The spin of six strongly repelling electrons on a seven-site cluster with 15 bonds

The seven sites have one orbital each, and the 15 bonds are 1–2–…–7, 1–5, 1–6, 1–7, 2–5, 2–7, 3–6, 3–7, 4–6 and 4–7. The Hamiltonian is H = −t Σ hᵢⱼ + U Σ nᵢ↑nᵢ↓, where hᵢⱼ = Σσ (c†ᵢσ cⱼσ + h.c.) hops along a bond. Here t = 1, so energies are in units of t.

This finite Hubbard model holds six electrons, and E(S) is its lowest energy with total spin S. Which spin does the ground state have at large U, and from which U on can that be proved?

Each U that suffices for the proof is rounded up, as are bounds marked ≤. Ratios come from the printed numbers.

The one-electron levels are −4.3262, −0.8382, −0.4142, 0.2951, 1, 1.8693 and 2.4142. The fully polarized state fills the lowest six, for an energy of −2.4142 at any U. There is one hole, and the product of the matrix elements −t is negative around the loop through sites 1, 2 and 5, so Nagaoka's sign condition fails. Let T be the hopping, P project on states with no doubly occupied site, and Q = 1 − P. At U = ∞ only PTP is left.

S | multiplets in P | in Q | lowest of T | lowest of PTP
0 | 35 | 455 | −11.1572 | −3.2703
1 | 63 | 525 | −10.4479 | −3.1767
2 | 35 | 105 | −8.6097 | −3.0418
3 | 7 | 0 | −2.4142 | −2.4142

The singlet wins at U = ∞, and since that state feels no repulsion, its energy E* ≈ −3.2703 is an upper bound at every U. For another spin, let γ be the height of PTP above E*, and κ the depth of T below E*, so that Q(H − E*)Q ≥ U − κ. With B = QTP, the Schur complement shows that this spin lies above E* once U > κ + ‖B(PTP − E*)⁻¹B†‖, and more crudely once U > κ + ‖B‖²/γ. For S = 1 the crude value is about 7.1776 + 25.85/0.0936. Keeping all of QHQ gives the exact U at which the spin passes E*. Each value is rounded up and verified (0.2 s in all), and covers every larger U. S = 3 has no states in Q, and stays above E*.

S | κ | γ | ‖B‖² | U that suffices: crude | with the resolvent | with all of QHQ
1 | 7.1776 | 0.0936 | 25.85 | 284 | 256 | 248
2 | 5.3394 | 0.2285 | 18.23 | 85.2 | 81.8 | 75.8

So the ground state is a singlet for every U ≥ 248. The crude test asks for 1.15 times that, and the resolvent for 1.03 times. The singlet's own energy is lower at finite U, and an upper bound found at one U holds for all smaller U. Using it in place of E* extends the proof a step at a time.

from U | E(0) ≤ | first other spin to reach it | proved down to U
248 | −3.3786 | 1 | 115
115 | −3.5028 | 1 | 70.4
70.4 | −3.6477 | 1 | 48.4
48.4 | −3.8149 | 1 | 35.5
35.5 | −4.0053 | 1 | 27.1
27.1 | −4.2208 | 1 | 21.2
21.2 | −4.4655 | 1 | 16.9
16.9 | −4.7390 | 1 | 13.7

Together these prove S = 0 for all U ≥ 13.7, where we stop. Uncertified values of E(S) − E*, for the spins that depend on U, are:

U | S = 0 | S = 1 | S = 2
10 | −2.297 | −1.951 | −1.422
20 | −1.261 | −1.008 | −0.626
50 | −0.528 | −0.363 | −0.117
100 | −0.267 | −0.137 | 0.055
200 | −0.134 | −0.022 | 0.142
500 | −0.054 | 0.047 | 0.194
1000 | −0.027 | 0.070 | 0.211

Other electron numbers N < 7 go the same way.

N | E* | other S | κ | γ | ‖B‖² | U with the resolvent | with all of QHQ
2 | −7.2486 (S = 0) | 1 | −2.0842 | 2.0842 | 0.00 | 0 | 0
3 | −7.0666 (S = 1/2) | 3/2 | −1.4880 | 1.4880 | 0.00 | 0 | 0
4 | −6.4724 (S = 1) | 0 | 3.8564 | 0.0650 | 24.95 | 351 | 343
4 | the same | 2 | −1.1889 | 1.1889 | 0.00 | 0 | 0
5 | −5.2470 (S = 3/2) | 1/2 | 5.4960 | 0.0374 | 26.35 | 654 | 646
5 | the same | 5/2 | −0.9635 | 0.9635 | 0.00 | 0 | 0